A sum of squares for an Anderson impurity model on the complete bipartite graph of 2 + 3 sites

The operator cᵢσ removes an electron of spin σ, with nᵢσ = c†ᵢσcᵢσ and nᵢ = nᵢ↑ + nᵢ↓. Summing over both spins, over all sites and over the bonds 1–3, 1–4, 1–5, 2–3, 2–4, 2–5, H = −Σ t(c†ᵢσcⱼσ + h.c.) + Σ U nᵢ↑nᵢ↓ + Σ ε nᵢ. There are N particles. Enclose the lowest eigenvalue E₀ for
  (a) t = 1; U = 4 on site 1 and 0 elsewhere; ε = −3 on site 1 and 0 elsewhere; N = 5
  (b) t = 1; U = 8 on site 1 and 0 elsewhere; ε = −6 on site 1 and 0 elsewhere; N = 5

Bounds are rounded outwards (lower ones down, upper ones up). Unless stated otherwise, percentages come from the rounded numbers as printed.

(a) The aim is to write the energy as a constant plus squares A†A, whose means cannot be negative. H is unchanged by complex conjugation, ↑ ↔ ↓ and the site permutations (3 4 5) and (3 4). Average the ground state over the group that these generate, and write ≃ between operators that then have equal means. Then H ≃ −6n₁↑ − 12c†₁↑c₃↑ − 12c†₂↑c₃↑ + 4n₁↑n₁↓. Take
  A₁ = 4c₁↑ + 4c₂↑ − 3c₃↑ − 3c₄↑ − 3c₅↑
    A₁†A₁ = 16n₁↑ + 16n₂↑ + 9n₃↑ + 9n₄↑ + 9n₅↑ + (16c†₁↑c₂↑ − 12c†₁↑c₃↑ − 12c†₁↑c₄↑ − 12c†₁↑c₅↑ − 12c†₂↑c₃↑ − 12c†₂↑c₄↑ − 12c†₂↑c₅↑ + 9c†₃↑c₄↑ + 9c†₃↑c₅↑ + 9c†₄↑c₅↑ + h.c.) ≃ 16n₁↑ + 16n₂↑ + 27n₃↑ + 32c†₁↑c₂↑ − 72c†₁↑c₃↑ − 72c†₂↑c₃↑ + 54c†₃↑c₄↑
  A₂ = 4c†₁↑ + 4c†₂↑ + 3c†₃↑ + 3c†₄↑ + 3c†₅↑
    A₂†A₂ = 59 − 16n₁↑ − 16n₂↑ − 9n₃↑ − 9n₄↑ − 9n₅↑ − (16c†₁↑c₂↑ + 12c†₁↑c₃↑ + 12c†₁↑c₄↑ + 12c†₁↑c₅↑ + 12c†₂↑c₃↑ + 12c†₂↑c₄↑ + 12c†₂↑c₅↑ + 9c†₃↑c₄↑ + 9c†₃↑c₅↑ + 9c†₄↑c₅↑ + h.c.) ≃ 59 − 16n₁↑ − 16n₂↑ − 27n₃↑ − 32c†₁↑c₂↑ − 72c†₁↑c₃↑ − 72c†₂↑c₃↑ − 54c†₃↑c₄↑
  A₃ = c†₁↑ − n₁↓c†₁↑
    A₃†A₃ = 1 − n₁↑ − n₁↓ + n₁↑n₁↓ ≃ 1 − 2n₁↑ + n₁↑n₁↓
Let W = A₁†A₁ + A₂†A₂ + 36A₃†A₃, and compare it with the energy term by term:
operator | coefficient in W | in 12H
c†₁↑c₃↑ | −72 − 72 = −144 | −144
c†₂↑c₃↑ | −72 − 72 = −144 | −144
n₁↑n₁↓ | 36 | 48
n₁↑ | 16 − 16 + 36·(−2) = −72 | −72
c†₁↑c₂↑ | 32 − 32 = 0 | 0
n₂↑ | 16 − 16 = 0 | 0
n₃↑ | 27 − 27 = 0 | 0
c†₃↑c₄↑ | 54 − 54 = 0 | 0
1 | 59 + 36 = 95 | 0
So 12H ≃ W − 95 + 12n₁↑n₁↓. As ⟨W⟩ ≥ 0 and products of n's have means in [0, 1] and the other terms in [−½, ½], E₀ ≥ −95/12 ≥ −7.9167.

For an upper bound, take the product (unnormalized; a ket lists its sites' occupations 0, ↑, ↓ or 2, and its own creation operators stand in the order of those sites, ↑ before ↓):
  2|20⟩ + 2|↑↓⟩ − 2|↓↑⟩ + |02⟩ on sites 1 and 3, with ⟨c†₁↑c₃↑⟩ = ⟨c†₁↓c₃↓⟩ = 6/13, ⟨n₁↑n₁↓⟩ = 4/13, ⟨n₁↑⟩ = ⟨n₁↓⟩ = 8/13
  3|2↑0⟩ − 3|20↑⟩ − 2|↑20⟩ − 2|↑↑↓⟩ − 2|↑↓↑⟩ + 2|↑02⟩ + 4|↓↑↑⟩ − 3|02↑⟩ + 3|0↑2⟩ on sites 2, 4 and 5, with ⟨c†₂↑c₄↑⟩ = ⟨c†₂↓c₄↓⟩ = ⟨c†₂↑c₅↑⟩ = ⟨c†₂↓c₅↓⟩ = 6/17
The blocks are created one after another. Between two of them, hopping has mean 0, and densities are independent. This gives −4·(6/13) − 8·(6/17) = −1032/221 from the hopping, 4·(4/13) = 16/13 from the interaction and −6·(8/13) = −48/13 from the site terms. So ⟨H⟩ = −1576/221 ≤ −7.1312.

Hence −7.9167 ≤ E₀ ≤ −7.1312, a gap of 17% of the energy that the trial state gains by hopping (4.670). Numerically (uncertified) E₀ ≈ −7.3892, so the lower bound has 67% of the slack. Of the unrounded lower bound's slack in the ground state, in shares rounded to add up, the squares in turn hold 27%, 7%, 36%, and the leftover terms 30%.

(b) Average as before. Then H ≃ −12n₁↑ − 12c†₁↑c₃↑ − 12c†₂↑c₃↑ + 8n₁↑n₁↓. Take
  A₁ = 3c₁↑ + 5c₂↑ − 3c₃↑ − 4c₄↑ − 4c₅↑ + 2n₁↓c₁↑
    A₁†A₁ = 9n₁↑ + 25n₂↑ + 9n₃↑ + 16n₄↑ + 16n₅↑ + 16n₁↑n₁↓ + (15c†₁↑c₂↑ − 9c†₁↑c₃↑ − 12c†₁↑c₄↑ − 12c†₁↑c₅↑ − 15c†₂↑c₃↑ − 20c†₂↑c₄↑ − 20c†₂↑c₅↑ + 12c†₃↑c₄↑ + 12c†₃↑c₅↑ + 16c†₄↑c₅↑ + 10n₁↓c†₁↑c₂↑ − 6n₁↓c†₁↑c₃↑ − 8n₁↓c†₁↑c₄↑ − 8n₁↓c†₁↑c₅↑ + h.c.) ≃ 9n₁↑ + 25n₂↑ + 41n₃↑ + 30c†₁↑c₂↑ − 66c†₁↑c₃↑ − 110c†₂↑c₃↑ + 80c†₃↑c₄↑ + 16n₁↑n₁↓ + 20n₁↑c†₁↓c₂↓ − 44n₁↑c†₁↓c₃↓
  A₂ = 5c†₁↑ + 5c†₂↑ + 4c†₃↑ + 4c†₄↑ + 3c†₅↑
    A₂†A₂ = 91 − 25n₁↑ − 25n₂↑ − 16n₃↑ − 16n₄↑ − 9n₅↑ − (25c†₁↑c₂↑ + 20c†₁↑c₃↑ + 20c†₁↑c₄↑ + 15c†₁↑c₅↑ + 20c†₂↑c₃↑ + 20c†₂↑c₄↑ + 15c†₂↑c₅↑ + 16c†₃↑c₄↑ + 12c†₃↑c₅↑ + 12c†₄↑c₅↑ + h.c.) ≃ 91 − 25n₁↑ − 25n₂↑ − 41n₃↑ − 50c†₁↑c₂↑ − 110c†₁↑c₃↑ − 110c†₂↑c₃↑ − 80c†₃↑c₄↑
  A₃ = 10c†₁↑ − c†₂↑ + 2c†₅↑ − 10n₁↓c†₁↑
    A₃†A₃ = 105 − 100n₁↑ − 100n₁↓ − n₂↑ − 4n₅↑ + 100n₁↑n₁↓ + (10c†₁↑c₂↑ − 20c†₁↑c₅↑ + 2c†₂↑c₅↑ − 10n₁↓c†₁↑c₂↑ + 20n₁↓c†₁↑c₅↑ + h.c.) ≃ 105 − 200n₁↑ − n₂↑ − 4n₃↑ + 20c†₁↑c₂↑ − 40c†₁↑c₃↑ + 4c†₂↑c₃↑ + 100n₁↑n₁↓ − 20n₁↑c†₁↓c₂↓ + 40n₁↑c†₁↓c₃↓
  A₄ = c†₁↓c₅↓ + 2n₁↑n₁↓
    A₄†A₄ = n₅↓ + 4n₁↑n₁↓ − n₁↓n₅↓ + (2n₁↑c†₁↓c₅↓ + h.c.) ≃ n₃↑ + 4n₁↑n₁↓ − n₁↑n₃↑ + 4n₁↑c†₁↓c₃↓
  (Σn − 5) ≃ −5 + 2n₁↑ + 2n₂↑ + 6n₃↑, whose mean is 0
Let W = 2A₁†A₁ + 2A₂†A₂ + 2A₃†A₃ + 2A₄†A₄ + (Σn − 5):
operator | in W | in 36H
c†₁↑c₃↑ | 2·(−66) + 2·(−110) + 2·(−40) = −432 | −432
c†₂↑c₃↑ | 2·(−110) + 2·(−110) + 2·4 = −432 | −432
n₁↑n₁↓ | 2·16 + 2·100 + 2·4 = 240 | 288
n₁↑ | 2·9 + 2·(−25) + 2·(−200) + 2 = −430 | −432
c†₁↑c₂↑ | 2·30 + 2·(−50) + 2·20 = 0 | 0
n₂↑ | 2·25 + 2·(−25) + 2·(−1) + 2 = 0 | 0
n₁↑c†₁↓c₂↓ | 2·20 + 2·(−20) = 0 | 0
n₃↑ | 2·41 + 2·(−41) + 2·(−4) + 2 + 6 = 0 | 0
c†₃↑c₄↑ | 2·80 + 2·(−80) = 0 | 0
n₁↑c†₁↓c₃↓ | 2·(−44) + 2·40 + 2·4 = 0 | 0
n₁↑n₃↑ | 2·(−1) = −2 | 0
1 | 2·91 + 2·105 − 5 = 387 | 0
So 36H ≃ W − 387 − 2n₁↑ + 48n₁↑n₁↓ + 2n₁↑n₃↑. Thus E₀ ≥ (−387 − 2)/36 = −389/36 ≥ −10.8056.

For an upper bound, take the product:
  2|20⟩ + 3|↑↓⟩ − 3|↓↑⟩ + |02⟩ on sites 1 and 3, with ⟨c†₁↑c₃↑⟩ = ⟨c†₁↓c₃↓⟩ = 9/23, ⟨n₁↑n₁↓⟩ = 4/23, ⟨n₁↑⟩ = ⟨n₁↓⟩ = 13/23
  3|2↑0⟩ − 3|20↑⟩ − 2|↑20⟩ − 2|↑↑↓⟩ − 2|↑↓↑⟩ + 2|↑02⟩ + 4|↓↑↑⟩ − 3|02↑⟩ + 3|0↑2⟩ on sites 2, 4 and 5, with ⟨c†₂↑c₄↑⟩ = ⟨c†₂↓c₄↓⟩ = ⟨c†₂↑c₅↑⟩ = ⟨c†₂↓c₅↓⟩ = 6/17
This gives −4·(9/23) − 8·(6/17) = −1716/391 from the hopping, 8·(4/23) = 32/23 from the interaction and −12·(13/23) = −156/23 from the site terms. So ⟨H⟩ = −3824/391 ≤ −9.7800.

Hence −10.8056 ≤ E₀ ≤ −9.7800, a gap of 23% of the energy that the trial state gains by hopping (4.389). Numerically E₀ ≈ −10.1304, so the lower bound has 66% of the slack. The squares hold 12%, 20%, 33%, 8%, and the leftover terms 27%, on average over the degenerate ground states.